A ring of 22 squares around 1/4 of a flux quantum

· A B C · ·
· D E F G H
I J ○ ○ K L
M N O ○ P Q
R S T U V ·

A flux f = 1/4 threads the hole ○, and the lettered unit squares are field-free, with Neumann walls. Bound the lowest eigenvalue λ₁ of the continuum magnetic Laplacian.

Bounds, including those on the difference between two levels, are rounded outwards (lower ones down, upper ones up). Gaps and that difference come from the printed bounds.

For an upper bound, let ψ have constant modulus, and let its phase change only across the strips from the hole to the outside: U of length 1; BE, CF, IJ, KL, OT and PQ of length 2; MNO of length 3. They cross at right angles in O, and add like resistors, to Σ1/length = 13/3, so λ₁ ≤ (π/2)²/(22×13/3) ≤ 0.0259.

From below, split ψ into its means on the squares and a remainder, which costs at least π². That gives 1/λ₁ ≤ 1/a + 1/π², where a is the lowest level of the squares' graph Laplacian, with the phase π/2 on TU. Less 0.0119, that matrix has these Gaussian pivots:

square | neighbours | diagonal | pivot
A | B D | 1.9881 | 1.988
B | A C E | 2.9881 | 2.485
C | B F | 1.9881 | 1.586
D | A E J | 2.9881 | 2.357
E | B D F | 2.9881 | 1.817
F | C E G | 2.9881 | 1.389
G | F H K | 2.9881 | 2.268
H | G L | 1.9881 | 1.547
I | J M | 1.9881 | 1.988
J | D I N | 2.9881 | 1.708
K | G L P | 2.9881 | 2.403
L | H K Q | 2.9881 | 1.640
M | I N R | 2.9881 | 2.334
N | J M O S | 3.9881 | 2.666
O | N T | 1.9881 | 1.613
P | K Q V | 2.9881 | 2.389
Q | L P | 1.9881 | 0.630
R | M S | 1.9881 | 1.409
S | N R T | 2.9881 | 1.383
T | O S U | 2.9881 | 1.024
U | T V | 1.9881 | 1.011
V | P U | 1.9881 | 0.0020

All 22 are positive, so a > 0.0119 and λ₁ ≥ 0.0118. On Crouzeix–Raviart triangles of diameter h:

h | edges | Liu's bound | linear Ritz | gap/Ritz | time
1 | 147 | 0.0132 | 0.0169 | 22% | 20 ms
1/2 | 558 | 0.0141 | 0.0157 | 10% | 30 ms
1/4 | 2172 | 0.01457 | 0.01515 | 3.8% | 60 ms
1/8 | 8568 | 0.01474 | 0.01497 | 1.5% | 0.3 s

Given Liu's bound on a higher level, Lehmann–Goerisch with quartic elements encloses two.

f | graph bound | given | λ₁ | λ₂ | strips' bound
1/10 | 0.00192 | λ₃ ≥ 0.289 | 0.002396 to 0.002397 | 0.1701 to 0.1702 | 3π²/7150 ≤ 0.00415
1/5 | 0.00769 | λ₃ ≥ 0.319 | 0.009542 to 0.009544 | 0.1426 to 0.1427 | 6π²/3575 ≤ 0.0166
1/4 | 0.0118 | λ₃ ≥ 0.334 | 0.01485 to 0.01486 | 0.1278 to 0.1279 | 3π²/1144 ≤ 0.0259
3/10 | 0.0170 | λ₃ ≥ 0.349 | 0.02127 to 0.02128 | 0.1132 to 0.1133 | 27π²/7150 ≤ 0.0373
2/5 | 0.0297 | λ₃ ≥ 0.372 | 0.03705 to 0.03706 | 0.08601 to 0.08603 | 24π²/3575 ≤ 0.0663
9/20 | 0.0364 | λ₃ ≥ 0.379 | 0.04561 to 0.04562 | 0.07453 to 0.07454 | 243π²/28600 ≤ 0.0839
1/2 | 0.0405 | λ₃ ≥ 0.381 | 0.05075 to 0.05076 | 0.06841 to 0.06842 | 3π²/286 ≤ 0.104

At f = 1/2 they avoid crossing by 0.0176 to 0.0177, and the lower quartic state has these probabilities, in percent and uncertified:

   ·  7.7  7.2  6.4    ·    ·
   ·  7.5  6.9  5.4  3.4  2.6
 7.2  7.0    ○    ○  1.9  1.8
 6.7  6.0  4.6    ○  0.6  1.0
 6.4  5.4  3.4  0.9 <0.1    ·